Stretching zero-point energy of 1,3-dithiole

Consider the 4 bonds to hydrogen of 1,3-dithiole (SMILES C1=CSCS1), in one puckered conformation, leaving out all other motion: 1 is C–H (1.101 Å, a = 2.01 Å⁻¹); 2 is C–H (1.098 Å, a = 1.95 Å⁻¹); 3 and 4 are C–H (1.092 Å, a = 1.91 Å⁻¹). With Δrᵢ a bond's extension and aᵢ its Morse parameter, let xᵢ = aᵢΔrᵢ ∈ ℝ, pᵢ = −i∂/∂xᵢ and yᵢ = 1 − exp(−xᵢ). Wilson's kinetic matrix and B3LYP/def2-SVP force constants, rounded and without couplings under 0.4%, give symmetric matrices g and f. In cm⁻¹, H = p·gp + y·fy, with

p·gp = 73.3p₁² + 68.9p₂² + 66.1(p₃² + p₄²) − 3.7p₁p₂,
y·fy = 32300y₁² + 35700y₂² + 39200(y₃² + y₄²) + 480y₁y₂.

Bound its lowest eigenvalue E. All claims are about this model, not about experiment.

Bounds, including any figure marked "at least", are rounded outwards (lower ones down, upper ones up); within lower bounds, ε and d·η/2 are rounded up, and the bonds' energies down, while the full N is shrunk slightly. The percentages below come from the printed numbers.

Uncoupled, each bond would be a Morse oscillator with energy √(gᵢᵢfᵢᵢ) − gᵢᵢ/4, in all 1520.3725 + 1551.1276 + 2·1593.1706 = 6257.8413. Since |2gᵢⱼpᵢpⱼ| ≤ ε(gᵢᵢpᵢ² + gⱼⱼpⱼ²) for ε = |gᵢⱼ|/√(gᵢᵢgⱼⱼ), and likewise for f, paying for the cross terms leaves the shares (0.973, 0.973, 1, 1) of the gᵢᵢ and (0.992, 0.992, 1, 1) of the fᵢᵢ. So E ≥ 1493.86 + 1524.07 + 2·1593.17 = 6204.27, and with one quantum in bond 1 the next level is at least 9085.03.

Completing a square with any vector field F(x) gives p·gp ≥ div F − F·g⁻¹F. Take F = N(y − η) for a matrix N with diagonal d, so that div F = Σdᵢ(1 − yᵢ), and put η = f⁻¹d/2. What remains is a quadratic form, and

E ≥ tr N − d·η/2 whenever f − Nᵀg⁻¹N ⪰ 0.

For N = diag(1523.7, 1553.4, 1609.6, 1609.6) that matrix has the pivots 605, 2.77, 4.66, 4.66, and E ≥ 6296.3 − 67.67. The choice N = √(gf) makes the matrix vanish. Its trace is half the sum of the harmonic frequencies 3064.8, 3148.4, 3219.4, 3219.4, which before their rounding is at least 6326.0158. It has d = (1538.48, 1568.14, 1609.70, 1609.70) and η = (0.0237, 0.0218, 0.0205, 0.0205), whose unrounded values give d·η/2 ≤ 68.3410. A rounded version that passes the test exactly is N = [1538.48, −15.6, 0, 0; −13.91, 1568.14, 0, 0; 0, 0, 1609.69, 0; 0, 0, 0, 1609.69], which gives 6257.659.

From above, take the product of exp(−bᵢ(1 − mᵢ)xᵢ + bᵢyᵢ), with b = (20.99, 22.76, 24.35, 24.35) and means ⟨y⟩ = m = (0.0237, 0.0218, 0.0205, 0.0205). Its energy is 3094.580 (kinetic) + 3095.207 (variances) + 68.304 (m·fm). Ritz's method multiplies it by polynomials in y. Each distance below is to the best opposite bound, 6257.678161 or 6257.678162, relative to the anharmonic correction 68.3410.

method | bound | distance | time
N diagonal | ≥ 6228.63 | 43% | 30 ms
N on bonds that meet (6 entries) | ≥ 6257.6748 | 0.0049% | 20 ms
N full (16 entries) | ≥ 6257.6748 | 0.0049% | 3 ms
degree 0 (1 function) | ≤ 6258.10 | 0.62% | 20 ms
degree 2 (15 functions) | ≤ 6257.6846 | 0.0094% | 20 ms
degree 4 (70 functions) | ≤ 6257.678168 | 1.0×10⁻⁵% | 20 ms
degree 6 (210 functions) | ≤ 6257.678162 | 1.5×10⁻⁶% | 40 ms

Temple's inequality, with the variance 0.0005166 at degree 6 and the next level's bound 9085.03, gives E ≥ 6257.678161. That beats the full N. So 6257.678161 ≤ E ≤ 6257.678162 for 1,3-dithiole, and the uncoupled value is too high by at least 0.16.

Forcing some entries of N to zero, and maximizing its trace again, shows what the 4 kinds of pair with the largest |NᵢⱼNⱼᵢ| are worth; the loss is the fall in the lower bound. Couplings are relative to the geometric mean of the diagonal, and the correlation of the y's is the Ritz state's.

pairs | bonds | in g | in f | correlation | loss
(1,2) | C–H, C–H | −0.026 | 0.007 | −0.016 | 29
(1,3) (1,4) | C–H, C–H | 0 | 0 | 0.000 | <0.3
(2,3) (2,4) | C–H, C–H | 0 | 0 | 0.000 | <0.3
(3,4) | C–H, C–H | 0 | 0 | 0.000 | <0.3

For other masses, recalculate the full N, and the Ritz value at degree 6 with b and m adapted to the new g. A deuteron on bond 1 makes g₁₁ = 39.54 and 5857.2917 ≤ E ≤ 5857.2957. A deuteron on bond 2 makes g₂₂ = 37.12 and 5848.1987 ≤ E ≤ 5848.2027. A deuteron on bond 3 makes g₃₃ = 35.61 and 5837.0889 ≤ E ≤ 5837.0923. In this model deuterium therefore prefers bond 3 (C–H), by at least 11 cm⁻¹.

Gaps and ratios use the printed bounds unless stated. Intermediate decimals and uncertified values are each rounded from full precision. The final lower bound is from Temple's inequality. The rounded N that is printed proves less.